How much charge puts LiH³⁺'s 5gγ level at −2/9?

An electron in ℝ³ has H = −½Δ − λ(3/r_A + 1/r_B) in atomic units, with A and B fixed 3 apart. 5gγ is the lowest level with axial angular momentum 4. We enclose the coupling λ at which its energy is −2/9.

Bounds are rounded outwards (lower ones down, upper ones up), and the denominator ⟨P·WP⟩ is rounded down. Gaps come from the printed bounds.

Put ξ = (r_A+r_B)/3, η = (r_B−r_A)/3 and ψ = (x+iy)⁴e^(−ξ)P(ξ,η), with AB along z. Times 2r_Ar_B, the equation becomes LP = λWP, with W = 12ξ + 6η ≥ 6 and
LP = −(ξ²−1)(P_ξξ − 2P_ξ) − 10ξ(P_ξ − P) − (1−η²)(P_ηη − P) + 10ηP_η.
L is symmetric for the weight [(ξ²−1)(1−η²)]⁴e^(−2ξ), under which ξ and η are independent, with ⟨ξ⟩ = 5627/1182, ⟨ξ²⟩ = 29317/1182, ⟨ξ³⟩ = 110853/788, ⟨ξ⁴⟩ = 1021367/1182, ⟨η²⟩ = 1/11, ⟨η⁴⟩ = 3/143, ⟨η⁶⟩ = 1/143 and ⟨η⁸⟩ = 7/2431.

λ is the lowest eigenvalue of this problem, and Temple's bound needs a floor ρ under the second. The values of 1/λ are the eigenvalues of the attraction relative to −½Δ + 2/9. For one charge Z they are (3/2)Z times 1/5 (once), 1/6, 1/7, …, from hydrogen's levels at m = 4. By Weyl's inequality, the sum's second is at most A's second plus B's first. So 1/λ₂ ≤ (9/2)(1/6) + (3/2)(1/5), and ρ = 20/21 will do. Adding the two top ones already gives λ ≥ 5/6.

L acts as
L(1) = 1 + 10ξ − η²,
L(η) = 11η + 10ξη − η³,
L(η²) = −2 + 23η² + 10ξη² − η⁴,
L(ξ) = −2 − 9ξ + 12ξ² − ξη²,
so P = 39 + ξ + 20η + 5η² has LP = 27 + 381ξ + 220η + 12ξ² + 200ξη + 76η² + 49ξη² − 20η³ − 5η⁴ and WP = 468ξ + 234η + 12ξ² + 246ξη + 120η² + 60ξη² + 30η³.
Then ⟨P·LP⟩/⟨P·WP⟩ ≈ 99026.96/117176.8, the mean, is between 0.8451 and 0.84511, so λ ≤ 0.84511. The residual f = LP − 0.85WP is
27 − 16.8ξ + 21.1η + 1.8ξ² − 9.1ξη − 26η² − 2ξη² − 45.5η³ − 5η⁴.
Averaged over η, f² is about 626.44 − 849.29ξ + 384.27ξ² − 61.135ξ³ + 3.2400ξ⁴, and its exact coefficients give ⟨f²⟩ ≤ 314. The variance is at most ⟨f²/W⟩/⟨P·WP⟩, and W ≥ 6 puts that under 314/(6×117176.8) ≤ 0.000447. Temple's bound, mean − variance/(ρ − mean), is λ ≥ 0.8451 − 0.000447/(20/21 − 0.84511) ≥ 0.8409.

Goerisch's device recovers what W ≥ 6 wastes: for any polynomial w, ⟨f²/W⟩ ≤ 2⟨fw⟩ − ⟨Ww²⟩ + ⟨(f−Ww)²⟩/6. From 52.4 at w = 0, the best w of degrees (0,1) in ξ and η gives 19.2 (λ ≥ 0.84357), (1,2) gives 6.94 (λ ≥ 0.84454), (1,4) gives 6.39 (λ ≥ 0.84459), (2,6) gives 5.42 (λ ≥ 0.84466) and (4,8) gives 5.19 (λ ≥ 0.84468).

At w = 0, dropping any term but the 39 from 39 + ξ + 20η + 5η² leaves [0.780, 0.850] without 20η, [0.8380, 0.8453] without 5η² and [0.8402, 0.8451] without ξ.

Lehmann's method maximizes Temple's bound over all P of given degrees in ξ and η, still with ρ = 20/21. The small w has the same degrees as P, and the large w, which the gap refers to, one more in ξ and two more in η. Each row raises whichever degree turns out to help more.
degrees | λ ≥ (small w) | λ ≥ (large w) | λ ≤ | gap/λ | time
(0,0) | 0.7804 | 0.8401 | 0.8493 | 1.1% | 2 ms
(0,1) | 0.84089 | 0.84442 | 0.84520 | 0.092% | 3 ms
(0,2) | 0.84393 | 0.84479 | 0.84507 | 0.033% | 4 ms
(1,2) | 0.844802 | 0.844950 | 0.845001 | 0.0060% | 10 ms
(2,2) | 0.844898 | 0.844977 | 0.844997 | 0.0024% | 20 ms
(2,3) | 0.8449710 | 0.8449865 | 0.8449946 | 0.00096% | 40 ms
(3,3) | 0.8449879 | 0.8449920 | 0.8449942 | 0.00026% | 60 ms
(4,3) | 0.84499158 | 0.84499335 | 0.84499405 | 8.3×10⁻⁵% | 0.1 s
(5,3) | 0.84499249 | 0.84499371 | 0.84499403 | 3.8×10⁻⁵% | 0.2 s

By scaling, charges 3 and 1 at the distance 3λ have the energy (−2/9)/λ². By the virial theorem, distance times energy falls as they part, so LiH³⁺ at 3 has 5gγ below (−2/9)/0.844995 ≤ −0.2629.